Ising chain, with J₁, J₂, J₃, K, L and h

An infinite chain has spins σ = ±1. The energy is the sum over i of w = J₁σᵢ₋₁σᵢ + J₂σᵢ₋₂σᵢ + J₃σᵢ₋₃σᵢ + Kσᵢ₋₂σᵢ₋₁σᵢ + Lσᵢ₋₄σᵢ₋₃σᵢ₋₁σᵢ − hσᵢ. Bound the least energy per site, E₀, over all sequences, for (J₁, J₂, J₃, K, L, h) = (−2, 2, 2, −2, 2, 3), (4, 6, 2, −3, −1, 2) and (1, 4, 3, 1, 1, 7).

A sequence is a walk v → v′ on 16 states, the last four symbols, and w(x) is the cost of appending x. For any function u, u(v′) − u(v) telescopes, so E₀ ≥ min [w + u(v′) − u(v)] over all steps. Any cycle's mean cost is an upper bound, and the best u reaches the minimum mean cycle.

For (−2, 2, 2, −2, 2, 3), no step is cheaper than appending + to +−++, so E₀ ≥ −2 + 2 − 2 − 2 − 2 − 3 = −9. Howard's policy iteration chooses one step p from each state, at first the cheapest. It keeps the best cycle, reroutes the states that miss it, and solves u(v) = w − (cycle mean) + u(v′) along p. The next round takes the steps of least w + u(v′). The table gives each round's p, after rerouting, and its u.

v | w(+) | w(−) | p₁ | u₁ | p₂ | u₂ | p₃ | u₃ | p₄ | u₄
++++ | −1 | 1 | + | 0 | − | 6 | − | 6 | − | 0
+++− | 3 | −3 | − | −22 | − | 1 | − | 1 | − | −16/3
++−+ | −1 | 1 | + | −12 | − | 10 | − | 10 | + | −2
++−− | −5 | 5 | + | −20 | + | 0 | + | 0 | + | −20/3
+−++ | −9 | 9 | + | −12 | − | 10 | + | 0 | + | −16/3
+−+− | 3 | −3 | − | −18 | − | 5 | − | 5 | − | −4/3
+−−+ | −9 | 9 | + | −16 | + | 1 | + | 1 | + | −6
+−−− | −5 | 5 | + | −16 | + | 4 | + | 4 | + | −8/3
−+++ | −5 | 5 | + | −4 | − | 10 | + | 5 | + | −2/3
−++− | 7 | −7 | − | −26 | − | −3 | − | −3 | − | −28/3
−+−+ | −5 | 5 | + | −16 | + | 9 | + | −1 | + | −6
−+−− | −1 | 1 | + | −16 | + | 4 | + | 4 | + | −8/3
−−++ | −5 | 5 | + | −8 | − | 6 | − | 6 | + | −4/3
−−+− | −1 | 1 | + | −16 | + | 12 | − | 9 | + | −8/3
−−−+ | −5 | 5 | + | −12 | + | 5 | + | 5 | + | −2
−−−− | −9 | 9 | + | −20 | + | 0 | + | 0 | + | −20/3

Gaps are relative to the full range of the energy per site, from the minimum to the maximum mean cycle, 40/3.
Round 1: repeating (+) gives E₀ ≤ −1. The worst step, ++++ → +++−, gives E₀ ≥ 1 − 22 = −21, a gap of 150%.
Round 2: repeating (++−−) gives E₀ ≤ −4. A worst step, +−++ → −+++, gives E₀ ≥ −9 + 10 − 10 = −9, a gap of 38%.
Round 3: repeating (++−−) gives E₀ ≤ −4. A worst step, ++−+ → +−++, gives E₀ ≥ −1 − 10 = −11, a gap of 53%.
Round 4: repeating (−−++++) gives E₀ ≤ −13/3. Take u = u₄. Then no excess Δ = w + u(v′) − u(v) + 13/3 is negative:

v | u | Δ(+) | Δ(−)
++++ | 0 | 10/3 | 0
+++− | −16/3 | 32/3 | 0
++−+ | −2 | 0 | 6
++−− | −20/3 | 0 | 40/3
+−++ | −16/3 | 0 | 28/3
+−+− | −4/3 | 8/3 | 0
+−−+ | −6 | 0 | 50/3
+−−− | −8/3 | 0 | 16/3
−+++ | −2/3 | 0 | 14/3
−++− | −28/3 | 56/3 | 0
−+−+ | −6 | 0 | 14
−+−− | −8/3 | 0 | 16/3
−−++ | −4/3 | 0 | 4/3
−−+− | −8/3 | 0 | 16/3
−−−+ | −2 | 0 | 26/3
−−−− | −20/3 | 0 | 40/3

Δ vanishes along ++−− → +−−+ → −−++ → −+++ → ++++ → +++− → ++−−, which repeats (++++−−), so E₀ = (J₁ − J₂ − J₃ + K − L − h)/3 = −13/3. No other cycle ties. A cheapest fault, …(++++−−) ++−− (++++−−)…, pays 4/3 on −−++ → −++−. Now vary J₃ alone. As E₀ is concave, certificates at the crossings and limits (not shown) prove the whole table.

a ground state | E₀ | range
(+) | J₃ − 3 | J₃ ≤ −1
(++−−) | −4 | −1 ≤ J₃ ≤ 1
(++++−−) | (−11 − J₃)/3 | 1 ≤ J₃ ≤ 11/2
(+++−−) | (−11 − 3J₃)/5 | 11/2 ≤ J₃ ≤ 43/6
(+++−−−) | (2 − 3J₃)/3 | J₃ ≥ 43/6

For (4, 6, 2, −3, −1, 2), no step is cheaper than appending + to +−−−, so E₀ ≥ −4 − 6 − 2 − 3 − 1 − 2 = −18.

v | w(+) | w(−) | p₁ | u₁ | p₂ | u₂
++++ | 6 | −6 | − | −2 | − | −4/5
+++− | 6 | −6 | − | −1 | − | 0
++−+ | 0 | 0 | + | 7 | + | 42/5
++−− | −12 | 12 | + | 0 | + | 4/5
+−++ | 4 | −4 | − | 2 | − | 16/5
+−+− | 0 | 0 | − | 3 | − | 4
+−−+ | −2 | 2 | + | 7 | + | 38/5
+−−− | −18 | 18 | + | −8 | + | −36/5
−+++ | 8 | −8 | − | −4 | − | −14/5
−++− | 4 | −4 | − | 1 | − | 2
−+−+ | 2 | −2 | − | 6 | − | 36/5
−+−− | −14 | 14 | + | −2 | + | −6/5
−−++ | 2 | −2 | − | 4 | + | 22/5
−−+− | 2 | −2 | − | 1 | − | 2
−−−+ | −4 | 4 | + | 5 | + | 28/5
−−−− | −16 | 16 | + | −6 | + | −26/5

Gaps are relative to the full range, 106/5.
Round 1: repeating (++−−) gives E₀ ≤ −5. The worst step, −−++ → −+++, gives E₀ ≥ 2 − 4 − 4 = −6, a gap of 4.7%.
Round 2: repeating (−+++−) gives E₀ ≤ −26/5. Take u = u₂. Then no excess Δ = w + u(v′) − u(v) + 26/5 is negative:

v | u | Δ(+) | Δ(−)
++++ | −4/5 | 56/5 | 0
+++− | 0 | 98/5 | 0
++−+ | 42/5 | 0 | 4/5
++−− | 4/5 | 0 | 46/5
+−++ | 16/5 | 16/5 | 0
+−+− | 4 | 42/5 | 0
+−−+ | 38/5 | 0 | 8/5
+−−− | −36/5 | 0 | 126/5
−+++ | −14/5 | 76/5 | 0
−++− | 2 | 78/5 | 0
−+−+ | 36/5 | 16/5 | 0
−+−− | −6/5 | 0 | 66/5
−−++ | 22/5 | 0 | 4/5
−−+− | 2 | 62/5 | 0
−−−+ | 28/5 | 0 | 28/5
−−−− | −26/5 | 0 | 106/5

Δ vanishes along ++−− → +−−+ → −−++ → −+++ → +++− → ++−−, which repeats (+++−−), so E₀ = (J₁ − 3J₂ − 3J₃ + K + L − h)/5 = −26/5. No other cycle ties. A cheapest fault, …(+++−−) ++−− (+++−−)…, pays 4/5 on −−++ → −++−. Now vary h ≥ 0 alone.

a ground state | E₀ | range
(+−−) | (h − 16)/3 | 0 ≤ h ≤ 1
(+++−−) | (−24 − h)/5 | 1 ≤ h ≤ 16
(+) | 8 − h | h ≥ 16

For (1, 4, 3, 1, 1, 7), no step is cheaper than appending + to +−−+, so E₀ ≥ 1 − 4 − 3 − 1 − 1 − 7 = −15.

v | w(+) | w(−) | p₁ | u₁ | p₂ | u₂
++++ | 3 | −3 | − | 1 | − | 2
+++− | −3 | 3 | + | 0 | − | 0
++−+ | −7 | 7 | + | −1 | + | 2
++−− | −9 | 9 | + | −12 | + | −8
+−++ | −5 | 5 | + | 2 | + | 4
+−+− | −7 | 7 | + | −6 | + | −2
+−−+ | −15 | 15 | + | −7 | + | −4
+−−− | −13 | 13 | + | −14 | + | −10
−+++ | 1 | −1 | − | 3 | − | 4
−++− | −1 | 1 | + | 2 | − | −2
−+−+ | −9 | 9 | + | −3 | + | 0
−+−− | −7 | 7 | + | −10 | + | −6
−−++ | −3 | 3 | + | 4 | + | 6
−−+− | −9 | 9 | + | −8 | + | −4
−−−+ | −13 | 13 | + | −5 | + | −2
−−−− | −15 | 15 | + | −16 | + | −12

Gaps are relative to the full range, 20.
Round 1: repeating (+++−) gives E₀ ≤ −4. The worst step, −++− → ++−−, gives E₀ ≥ 1 − 12 − 2 = −13, a gap of 45%.
Round 2: repeating (−+++−) gives E₀ ≤ −5. Take u = u₂. Then no excess Δ = w + u(v′) − u(v) + 5 is negative:

v | u | Δ(+) | Δ(−)
++++ | 2 | 8 | 0
+++− | 0 | 4 | 0
++−+ | 2 | 0 | 8
++−− | −8 | 0 | 12
+−++ | 4 | 0 | 4
+−+− | −2 | 0 | 8
+−−+ | −4 | 0 | 20
+−−− | −10 | 0 | 16
−+++ | 4 | 4 | 0
−++− | −2 | 8 | 0
−+−+ | 0 | 0 | 12
−+−− | −6 | 0 | 8
−−++ | 6 | 0 | 0
−−+− | −4 | 0 | 12
−−−+ | −2 | 0 | 16
−−−− | −12 | 0 | 20

Δ vanishes along ++−− → +−−+ → −−++ → −++− → ++−−, which repeats (++−−), so E₀ = −J₂ − L = −5. Other cycles, such as (+++−−), have no excess either. In all, 7 steps on 6 states lie on such cycles. The largest eigenvalue of their adjacency matrix is the root 1.1673 of x⁵ − x − 1, whose logarithm, 0.155, is the residual entropy per site. Now vary h ≥ 0 alone.

a ground state | E₀ | range
(++−−) | −5 | 0 ≤ h ≤ 7
(+++−−) | (−18 − h)/5 | 7 ≤ h ≤ 31/3
(+++−) | (−1 − h)/2 | 31/3 ≤ h ≤ 13
(++++−) | (4 − 3h)/5 | 13 ≤ h ≤ 23
(+) | 10 − h | h ≥ 23